The C4–C6 spin correlation in 2-chloroaniline from energy bounds alone

2-Chloroaniline, C₆H₆ClN, is the planar ring C(NH₂)–C(Cl)–CH–CH–CH–CH, numbered 1 to 6 in that order, with N7 on C1 and Cl8 on C2. The ring atoms lie on a circle in the yz plane, with z pointing from its centre to C1 and numbers increasing from +z towards +y, and outside bonds are radial (120° angles within substituents). It has C1–C2 = 1.41, C2–C3 = 1.39, C3–C4 = 1.40, C4–C5 = 1.40, C5–C6 = 1.39, C6–C1 = 1.41, C1–N7 = 1.37, C2–Cl8 = 1.75, N–H = 1.01 and C–H = 1.09 Å. Ĥ is the Coulomb Hamiltonian of 10 π electrons (56 more are frozen) in 8 orbitals: π₁² π₂² π₃² π₄² π₅² of Hartree–Fock (RHF) in cc-pVDZ, and the 3 virtual π combinations closest to the STO-3G space. Its rounded integrals define a finite-basis problem, not the continuum one. Energies are in mEh, with totals counted from E(RHF) = −744.674 Eh. The Fock levels are π₁ −560 (23% on C1), π₂ −477 (61% on Cl8), π₃ −447 (29% on N7), π₄ −337 (26% on C6), π₅ −288 (27% on C4), π₆ 229 (28% on C5), π₇ 249 (36% on C1) and π₈ 460. Percentages are uncertified weights of orbitals on atoms and, below, of vectors in excitations i → a of the RHF determinant (only the largest are listed).

ψ is the lowest of 1176 ¹A′ states (in Cs), and A is the C4–C6 spin correlation, the scalar product of the π spins on the two atoms. Operators are projected on these states. Atomic orbitals are the valence STO-3G functions, projected on the active orbitals and Löwdin-orthogonalized. Enclose ⟨A⟩ in ψ from the concavity of the lowest energy of Ĥ + λA, using a sharp floor under the second level and these trial states, found anew at each λ in fixed orbitals: configuration interaction truncated by excitation rank. Bounds are rounded outwards. Widths are taken from the printed bounds; other table entries, intermediate steps and diagnostics use unrounded values.

As exceptions, the worked example's bounds on ⟨A⟩, its δ, each λ* and ratios quoted in the text come from the printed numbers. The Ritz bound U is rounded up, and Temple's L down.

The RHF value is −0.0018. A's spectrum lies between A₋ = −0.75 and A₊ = 0.25. With ψ as a trial state, the lowest ¹A′ level of Ĥ + λA obeys E₀(λ) ≤ E₀(0) + λ⟨A⟩. So ⟨A⟩ is enclosed by a Ritz bound U ≥ E₀(0) and Temple's L = E − σ²/(β − E) ≤ E₀(±λ), where E and σ are a trial state's mean energy and spread. β is the second level (at λ = 0, 49% π₅ → π₆) rounded down, and is proved by an untimed Cholesky factorization after lifting the lowest state. λ is in mEh.

CISD (136 functions) has U = −60.7. At λ = 200, L = −55.64 − 67.110²/(115 + 55.64) ≈ −82.1, so ⟨A⟩ ≥ (−82.1 + 60.7)/200 ≈ −0.11. At λ = −500, L = −93.14 − 105.72²/(147 + 93.14) ≈ −139.7, so ⟨A⟩ ≤ (−60.7 + 139.7)/500 ≈ 0.16.
λ | E | σ | β | L | ⟨A⟩
−2000 | −266.5 | 255 | −104 | −667.7 | ≤ 0.31
−1000 | −141.7 | 151 | 75 | −247.0 | ≤ 0.19
−500 | −93.1 | 106 | 147 | −139.7 | ≤ 0.16
−200 | −71.1 | 83.4 | 175 | −99.4 | ≤ 0.20
−100 | −65.4 | 77.4 | 178 | −90.0 | ≤ 0.30
0 | −60.7 | 72.4 | 172 | −83.3 | –
50 | −58.9 | 70.4 | 164 | −81.2 | ≥ −0.41
100 | −57.4 | 68.8 | 151 | −80.1 | ≥ −0.20
200 | −55.6 | 67.1 | 115 | −82.1 | ≥ −0.11
500 | −64.4 | 80.7 | −47 | −438.1 | ≥ −0.76
1000 | −185.5 | 407 | −246 | none | –

Summed over excited states, the uncertified curvature −E₀″(0) is χ = 2×0.0461²/366 (27% π₃ → π₆) + 2×0.0614²/542 (26% π₂ → π₇) + 2×0.0677²/564 (17% π₁ → π₆) + 2×0.0617²/853 (9.6% π₅² → π₇ π₈) + … ≈ 0.000150. If the uncertainty δ = U − L(0) = 22.6 and χ stayed constant, ±λ would give a width of 2δ/λ + χλ, which is least, 0.16, at λ* = √(45.2/0.000150) ≈ 550. At the two best λ, though, E − L is 26 and 47. Of the actual 0.27, rounding aside, about 72% comes from the errors of L, 18% from curvature and the rest from the error of U. Upper bounds E cannot replace L: doing so at λ = ±50 would claim [0.0369, 0.0433], and miss the true 0.0449.

For each trial space, trying round λ in a range set by λ*, the excitation gap and A's spread, and with the width in units of 0.0467, the distance from RHF's −0.0018 to the uncertified true 0.0449:
trial | dimension | ms each | δ | λ* | best λ tried | lower | upper | width
RHF | 1 | <0.1 | 300 | 2000 | 200, −500 | A₋ | A₊ | 21
CISD | 136 | 1 | 23 | 550 | 200, −500 | −0.11 | 0.16 | 5.8
CISDT | 466 | 12 | 18 | 490 | 200, −500 | −0.08 | 0.15 | 4.9
CISDTQ | 901 | 86 | 0.33 | 66 | ±50 | 0.034 | 0.056 | 0.47
CISDTQ5 | 1126 | 170 | 0.27 | 60 | ±50 | 0.035 | 0.055 | 0.43

From CISD to CISDTQ5, δ shrinks 85-fold and the width 14-fold. The RHF value, −0.0018, is first excluded by CISDTQ, and CISDTQ5 proves that correlation in this space raises ⟨A⟩ by 0.036 to 0.057. ⟨A⟩ is positive, as CISDTQ is the first to prove; RHF has it wrong.